Barta bounds for the even (1,1) level of charges 1 and 1 in a plane at R = 12

An electron in ℝ² has H = −½Δ − 1/r_A − 1/r_B in atomic units, with A and B fixed 12 apart. With ξ = (r_A+r_B)/12 and η = (r_B−r_A)/12, the even (1,1) state is f(ξ)g(η), where f has one node and g has one node. We enclose its energy E without any integral.

Bounds are rounded outwards (lower ones down, upper ones up). Gaps come from the printed bounds.

For E = −(1/72)p², 2r_Ar_B(H−E) acts on fg as the sum of
X = −(ξ²−1)∂² − ξ∂ + p²(ξ²−1) − 24ξ and Y = −(1−η²)∂² + η∂ + p²(1−η²).
X's second eigenvalue α and Y's second β grow with p and cancel at this level, so α + β ≥ 0 at some p proves E ≥ −(1/72)p². Barta's inequality, applied between the nodes, keeps them within the ranges of Xf/f and Yg/g for trial functions with the right numbers of nodes. These ratios have poles unless Xf and Yg vanish at the nodes.

From below, take p = 4.6, t = (ξ−1)/(ξ+1) in [0,1), and f = (ξ+1)^(2.109) e^(−4.6ξ)h(t). Then Xf/f has the term (9.2×2.609 − 24)ξ ≥ 0.0028, and the rest is −20.4573 − 3.3934t − [t(1−t)²h″ + (0.5 − 16.182t − 2.718t²)h′]/h. Put h = (t−0.0309)exp(∫v dt) with v = ℓ + (t−0.0309)(−0.001), where ℓ ≈ 0.0451 has the least degree that makes Xf vanish at 0.0309. That makes the rest
−4.2986 + 0.2345t + 0.0145t² − 0.0019t³ + (9×10⁻⁵)t⁴ − (1×10⁻⁶)t⁵,
which runs from −4.2986 at t = 0 to −4.0515 at 1. Adding the ξ term's 0.0028, α ≥ −4.296.
Put g = ηexp(∫v dη) with v = 4.452η − 1.149η³. Then Yg/g = 21.16 − 21.16η² − (1−η²)(4.452 + 16.3733η² − 10.2307η⁴ + 1.3202η⁶) + η(4.452η − 1.149η³) − (7.904 − 11.202η² + 2.298η⁴), the last bracket coming from differentiating the factor η. That is
8.804 − 17.4273η² + 23.157η⁴ − 11.5509η⁶ + 1.3202η⁸,
whose turning and end values are 8.8040 at η = 0, 4.3037 at ±0.86, 4.3224 at ±0.95 and 4.3030 at ±1. So β ≥ 4.303, α + β ≥ 0.007, and E ≥ −(1/72)(4.6)² ≥ −0.2939. Here and below, coefficients are shown rounded, but each step and value uses the exact ones.

From above, take p = 4.55, and f = (ξ+1)^(2.1373) e^(−4.55ξ)h(t). Then Xf/f has the term (9.1×2.6373 − 24)ξ ≤ −0.00057, and the rest is −20.5181 − 3.4994t − [t(1−t)²h″ + (0.5 − 15.9254t − 2.7746t²)h′]/h. Put h = (t−0.03136)exp(∫v dt) with v = ℓ + (t−0.03136)(−0.0014), where ℓ ≈ 0.0365 has the least degree that makes Xf vanish at 0.03136. That makes the rest
−4.5925 + 0.0049t + 0.0005t² − 0.0012t³ + 0.0001t⁴ − (2×10⁻⁶)t⁵,
which runs from −4.5925 at t = 0 to −4.5882 at 1. Adding the ξ term's −0.00057, α ≤ −4.588.
Put g = ηexp(∫v dη) with v = 5.7368η − 2.3589η³. Then Yg/g = 20.7025 − 20.7025η² − (1−η²)(5.7368 + 25.8342η² − 27.0651η⁴ + 5.5644η⁶) + η(5.7368η − 2.3589η³) − (10.4736 − 16.1914η² + 4.7178η⁴)
= 4.4921 − 18.8717η² + 45.8225η⁴ − 32.6295η⁶ + 5.5644η⁸,
whose turning and end values are 4.4921 at η = 0, 2.1165 at ±0.54, 4.4926 at ±0.96 and 4.3779 at ±1. So β ≤ 4.493, α + β ≤ −0.095, and E ≤ −(1/72)(4.55)² ≤ −0.2875.

At p = 4.6, α's floor −4.296 becomes −78.83 with the node 0.0309 at 0.0209, −9.34 with the node 0.0309 at 0.0409 and −4.296 without the coefficient −0.001. At p = 4.6, β's floor 4.303 becomes −0.15 without the coefficient 4.452 and 2.03 without the coefficient −1.149. Without (ξ+1)^(2.109), Xf/f would fall like −19.4ξ and give no bound.

Tuning p, the nodes and the polynomials in the two exponents, of the listed degrees in t and η, gives these bounds on E. It starts from a fit to the finite-difference results below. The slack is how far the floors lie under α and β at the true p.
degrees | lower | upper | gap/(−E) | slack under α, β | time
1, 0 | −0.364 | −0.161 | 69% | 0.0002, 3 | 0.1 s
1, 2 | −0.297 | −0.265 | 11% | 0.0002, 0.2 | 0.1 s
2, 4 | −0.2933 | −0.2891 | 1.4% | 5×10⁻⁶, 0.03 | 0.1 s
2, 6 | −0.29282 | −0.29215 | 0.23% | 5×10⁻⁶, 0.007 | 0.1 s
3, 8 | −0.29273 | −0.29259 | 0.048% | <10⁻⁶, 0.002 | 0.2 s
4, 12 | −0.2926954 | −0.2926877 | 0.0026% | <10⁻⁶, 0.0001 | 0.2 s
5, 16 | −0.29269299 | −0.29269242 | 0.00019% | <10⁻⁶, 2×10⁻⁵ | 0.2 s

Finite differences, uncertified, give E ≈ −0.292693 and α = −β ≈ −4.328, with f vanishing at t ≈ 0.031.